Moments of a positive wave function for a sextic potential in two dimensions

(a) A particle in two dimensions has H = −∇² + V with V = 4r⁶ + 2r⁴ − 10r² (ħ²/2m = 1). E₀ is its lowest energy. Enclose E₀ by the method of Handy and Bessis, with no trial state.
(b) E₀ is its lowest energy with angular momentum ℓ = 2. The rest is as in (a).
(c) E₀ is its lowest energy with angular momentum ℓ = 3. The rest is as in (a).

Bounds are rounded outwards (lower ones down, upper ones up). Gaps and percentages come from the rounded numbers as printed.

(a) The ground state has no node, so work among radial states. Here ∇²ψ = ψ″ + ψ′/r, with weight r.

The lowest eigenfunction ψ is positive, so μₙ = (r²ⁿ e^(−r⁴/2 − r²/4), ψ) are moments of a positive measure; set μ₀ = 1. Moving H onto the test function gives Eμₙ = (H(r²ⁿ e^(−r⁴/2 − r²/4)), ψ), which fixes each next moment.

Eμ₀ = μ₀ − 9μ₁/4 gives μ₁ = (4 − 4E)/9. Now μ₁ ≥ 0, that is E ≤ 1.

Eμ₁ = −4μ₀ + 3μ₁ + 23μ₂/4 gives μ₂ = (−16E² + 64E + 96)/207. By Cauchy–Schwarz, μ₀μ₂ − μ₁² ≥ 0, that is −32E² + 82E + 31 ≥ 0. Its real zeros are near −0.3344 and 2.90. It is negative for E ≤ −0.34, so E₀ > −0.34.

Eμ₂ = −16μ₁ + 5μ₂ + 55μ₃/4 gives μ₃ = (−64E³ + 576E² − 6784E + 3968)/11385. By Cauchy–Schwarz, μ₁μ₃ − μ₂² ≥ 0, that is −32E⁴ + 210E³ + 2425E² − 6504E − 554 ≥ 0. Its real zeros are near −7.38, −0.08265, 2.45 and 11.6. It is negative on [−0.082, 1], so E₀ < −0.082.

Eμ₃ = −36μ₂ + 7μ₃ + 87μ₄/4 gives μ₄ = (−256E⁴ + 4096E³ − 169984E² + 712704E + 649216)/990495. By Cauchy–Schwarz, μ₂μ₄ − μ₃² ≥ 0, that is −32E⁶ + 466E⁵ + 14219E⁴ − 117136E³ − 820744E² + 2620168E + 502452 ≥ 0. Its real zeros are near −17.4, −6.63, −0.18170, 2.73, 11.0 and 25.0. It is negative on [−0.34, −0.182], so E₀ > −0.182.

So −0.182 ≤ E₀ ≤ −0.082, a gap of 2.2% of the zero-point energy (4.54). Numerically (uncertified) E₀ ≈ −0.1476. On the same scale the lower bounds −0.340 and −0.182 miss it by 4.2% and 0.76%, and the upper bounds 1.000 and −0.082 by 25% and 1.4%.

(b) Writing ψ = r²e^(2iθ)f(r) makes f a radial function in 6 dimensions, with ∇²f = f″ + 5f′/r and weight r⁵.

The lowest eigenfunction f is positive, so μₙ = (r²ⁿ e^(−r⁴/2 − r²/4), f) are moments of a positive measure; set μ₀ = 1. Moving H onto the test function gives Eμₙ = (H(r²ⁿ e^(−r⁴/2 − r²/4)), f), which fixes each next moment.

Eμ₀ = 3μ₀ + 23μ₁/4 gives μ₁ = (4E − 12)/23. Now μ₁ ≥ 0, that is E ≥ 3.

Eμ₁ = −12μ₀ + 5μ₁ + 55μ₂/4 gives μ₂ = (16E² − 128E + 1344)/1265. By Cauchy–Schwarz, μ₀μ₂ − μ₁² ≥ 0, that is −32E² + 146E + 1437 ≥ 0. Its real zeros are near −4.80 and 9.3601. It is negative for E ≥ 9.37, so E₀ < 9.37.

Eμ₂ = −32μ₁ + 7μ₂ + 87μ₃/4 gives μ₃ = (64E³ − 960E² + 37120E − 122112)/110055. By Cauchy–Schwarz, μ₁μ₃ − μ₂² ≥ 0, that is −32E⁴ + 402E³ + 14191E² − 83712E − 299052 ≥ 0. Its real zeros are near −18.2, −2.56, 7.9076 and 25.4. It is negative on [3, 7.9], so E₀ > 7.9.

So 7.90 ≤ E₀ ≤ 9.37, a gap of 11% of the height above the bottom of the well (13.2). Numerically (uncertified) E₀ ≈ 8.547. On the same scale the lower bounds 3.00 and 7.90 miss it by 42% and 4.9%, and the upper by 6.2%.

(c) Writing ψ = r³e^(3iθ)f(r) makes f a radial function in 8 dimensions, with ∇²f = f″ + 7f′/r and weight r⁷.

Eμ₀ = 4μ₀ + 39μ₁/4 gives μ₁ = (4E − 16)/39. Now μ₁ ≥ 0, that is E ≥ 4.

Eμ₁ = −16μ₀ + 6μ₁ + 71μ₂/4 gives μ₂ = (16E² − 160E + 2880)/2769. By Cauchy–Schwarz, μ₀μ₂ − μ₁² ≥ 0, that is −16E² + 89E + 2942 ≥ 0. Its real zeros are near −11.1 and 16.624. It is negative for E ≥ 16.7, so E₀ < 16.7.

Eμ₂ = −40μ₁ + 8μ₂ + 103μ₃/4 gives μ₃ = (64E³ − 1152E² + 62080E − 273920)/285207. By Cauchy–Schwarz, μ₁μ₃ − μ₂² ≥ 0, that is −16E⁴ + 249E³ + 13301E² − 104280E − 1060840 ≥ 0. Its real zeros are near −24.6, −6.14, 13.342 and 32.9. It is negative on [4, 13.3], so E₀ > 13.3.

So 13.3 ≤ E₀ ≤ 16.7, a gap of 17% of the height above the bottom of the well (19.7). Numerically (uncertified) E₀ ≈ 15.03. On the same scale the lower bounds 4.0 and 13.3 miss it by 56% and 8.8%, and the upper by 8.5%.